Ground-state bootstrap of a Kerr oscillator with three- and four-photon driving

A bosonic mode a has, with no cut-off on the number of quanta,
  H = 0.25a†³a³ − 0.5a†²a² + 2a†a − (a†³ + a³) − 0.25(a†⁴ + a⁴) − 0.1(a†³a + a†a³).
Bound its lowest eigenvalue E₀ on both sides.

Bounds, including derived ones, are rounded outwards (lower ones down, upper ones up). Widths and growth factors come from the printed numbers, and keep two significant digits.

Means are taken in a ground state, averaged over complex conjugation, so they are real. The equation of motion is
  [a, H] = 0.75a†²a³ − a†³ − 0.3a†²a − a†a² − 0.1a³ − 3a†² + 2a
For y(m, n) = ⟨a†ᵐaⁿ⟩, stationarity is the recursion
  0.75(m − n) y(m + 2, n + 2) + n y(m + 3, n − 1) − 0.1(m − 3n) y(m + 2, n) + 0.25(m − n)(3m + 3n − 7) y(m + 1, n + 1) − 0.1(3m − n) y(m, n + 2) − m y(m − 1, n + 3) + 3n y(m + 2, n − 1) − 3m y(m − 1, n + 2) + 1.5n(n − 1) y(m + 2, n − 2) + 0.3n(n − 1) y(m + 1, n − 1) + 0.25(m − n)(m² + mn + n² − 5m − 5n + 12) y(m, n) − 0.3m(m − 1) y(m − 1, n + 1) − 1.5m(m − 1) y(m − 2, n + 2) + 3n(n − 1) y(m + 1, n − 2) − 3m(m − 1) y(m − 2, n + 1) + n(n − 2)(n − 1) y(m + 1, n − 3) + 0.1n(n − 2)(n − 1) y(m, n − 2) − 0.1m(m − 2)(m − 1) y(m − 2, n) − m(m − 2)(m − 1) y(m − 3, n + 1) + n(n − 2)(n − 1) y(m, n − 3) − m(m − 2)(m − 1) y(m − 3, n) + 0.25n(n − 3)(n − 2)(n − 1) y(m, n − 4) − 0.25m(m − 3)(m − 2)(m − 1) y(m − 4, n) = 0
Some of its first cases, as ⟨[O, H]⟩ = 0, are
  O = a: 0.75⟨a†²a³⟩ − 1.1⟨a³⟩ − 1.3⟨a†a²⟩ − 3⟨a²⟩ + 2⟨a⟩ = 0
  O = a²: 1.5⟨a†²a⁴⟩ − 0.2⟨a⁴⟩ − 2.5⟨a†a³⟩ − 0.6⟨a†²a²⟩ − 6⟨a†a²⟩ − 0.6⟨a†a⟩ − 6⟨a⟩ = 0
  O = a†a²: 0.75⟨a†³a⁴⟩ + ⟨a⁵⟩ − 1.9⟨a†a⁴⟩ + 3⟨a⁴⟩ − 6⟨a†a³⟩ − 3⟨a³⟩ + 0.4⟨a†a²⟩ − 6⟨a²⟩ = 0
  O = a³: 2.25⟨a†²a⁵⟩ − 0.3⟨a⁵⟩ + 1.5⟨a†a⁴⟩ − 3.9⟨a†²a³⟩ − 9⟨a†²a²⟩ + 4.5⟨a³⟩ − 10.8⟨a†a²⟩ − 18⟨a†a⟩ − 6.6⟨a⟩ − 6 = 0
No operator lowers the ground energy, so ⟨O†[H, O]⟩ ≥ 0:
  O = a: −0.75⟨a†³a³⟩ + ⟨a⁴⟩ + 0.4⟨a†a³⟩ + ⟨a†²a²⟩ + 3⟨a³⟩ − 2⟨a†a⟩ ≥ 0
  O = a†: 0.75⟨a†³a³⟩ − ⟨a⁴⟩ − 0.4⟨a†a³⟩ + 1.25⟨a†²a²⟩ − 3⟨a³⟩ − 0.6⟨a²⟩ + 2 ≥ 0
  O = a†a: 4⟨a⁴⟩ + 0.4⟨a†a³⟩ + 9⟨a³⟩ ≥ 0
  O = a²: −1.5⟨a†⁴a⁴⟩ + 2⟨a†a⁵⟩ + 0.8⟨a†²a⁴⟩ + 0.5⟨a†³a³⟩ + 6⟨a†a⁴⟩ + 3⟨a⁴⟩ + 0.6⟨a†a³⟩ − 3⟨a†²a²⟩ + 6⟨a³⟩ ≥ 0
  O = a†²: 1.5⟨a†⁴a⁴⟩ − 2⟨a†a⁵⟩ − 0.8⟨a†²a⁴⟩ + 11.5⟨a†³a³⟩ − 6⟨a†a⁴⟩ − 7⟨a⁴⟩ − 4.6⟨a†a³⟩ + 18⟨a†²a²⟩ − 18⟨a³⟩ − 4.8⟨a²⟩ + 9⟨a†a⟩ + 6 ≥ 0

By themselves, squares O†O with O above degree 3 add nothing, since their leading terms can't cancel. They count in the rows that impose both ⟨O†O⟩ ≥ 0 and ⟨O†[H, O]⟩ ≥ 0. The table has the least and greatest ⟨H⟩ that the constraints allow, for all O up to a degree, from exactly checked semidefinite duals. The width between them is relative to 0.0711, the best upper bound's gain over the best coherent state, whose energy is about −11.6107.

constraints | free moments | lower | upper | width | seconds
squares only | 15 | −11.6837 | none | — | 0.01
both, degree 3 | 19 | −11.6836 | 0.3227 | 170 | 0.06
both, degree 4 | 24 | −11.681878 | −1.2351 | 150 | 0.1
both, degree 5 | 29 | −11.681842648 | −11.1448 | 7.6 | 0.2
both, degree 6 | 34 | −11.6818425496 | −11.681794 | 6.8×10⁻⁴ | 0.7
both, degree 7 | 39 | −11.6818425496 | −11.6818425495 | 1.4×10⁻⁹ | 1

A trial state with 70 oscillator states gives E₀ ≤ −11.6818425495. With constraints left out at degree 6, and a looser tolerance that alone can cost up to 8×10⁻¹⁰, each bound's distance from the opposite end of the best interval, [−11.6818425496, −11.6818425495], grows by the factor in brackets:

restriction | lower | upper
O above degree 3 only annihilates | −11.68222 (×3.8×10⁶) | −5.0174 (×1.4×10⁵)
O above degree 3 has at most one creation operator | −11.681889 (×4.6×10⁵) | −10.0311 (×34000)
⟨O†[H, O]⟩ ≥ 0 only to degree 5, stationarity kept | −11.6818425501 (×6.0) | −11.6726 (×190)
⟨O†O⟩ only to degree 5 | −11.6818425522 (×27) | −11.6203 (×1300)

With ⟨H⟩ at most the trial state's energy, the constraints bound other means, beside uncertified values.

mean of | certified at degree 6 | an optimum with squares only
a†a | [4.39675, 4.39676] | 4.40
a†²a² | [19.74278, 19.74279] | 19.75
a† + a | [4.19230, 4.19231] | 4.19
a†² + a² | [8.87803, 8.87804] | 8.88

The best coherent state, rounded to a = 2.1, gives E₀ ≤ −11.5981. The ratio ⟨a†²a²⟩/⟨a†a⟩² is in [1.0212, 1.0213], so the quanta are bunched. The variance of i(a† − a) is in [0.9154, 0.9155], below the vacuum's 1.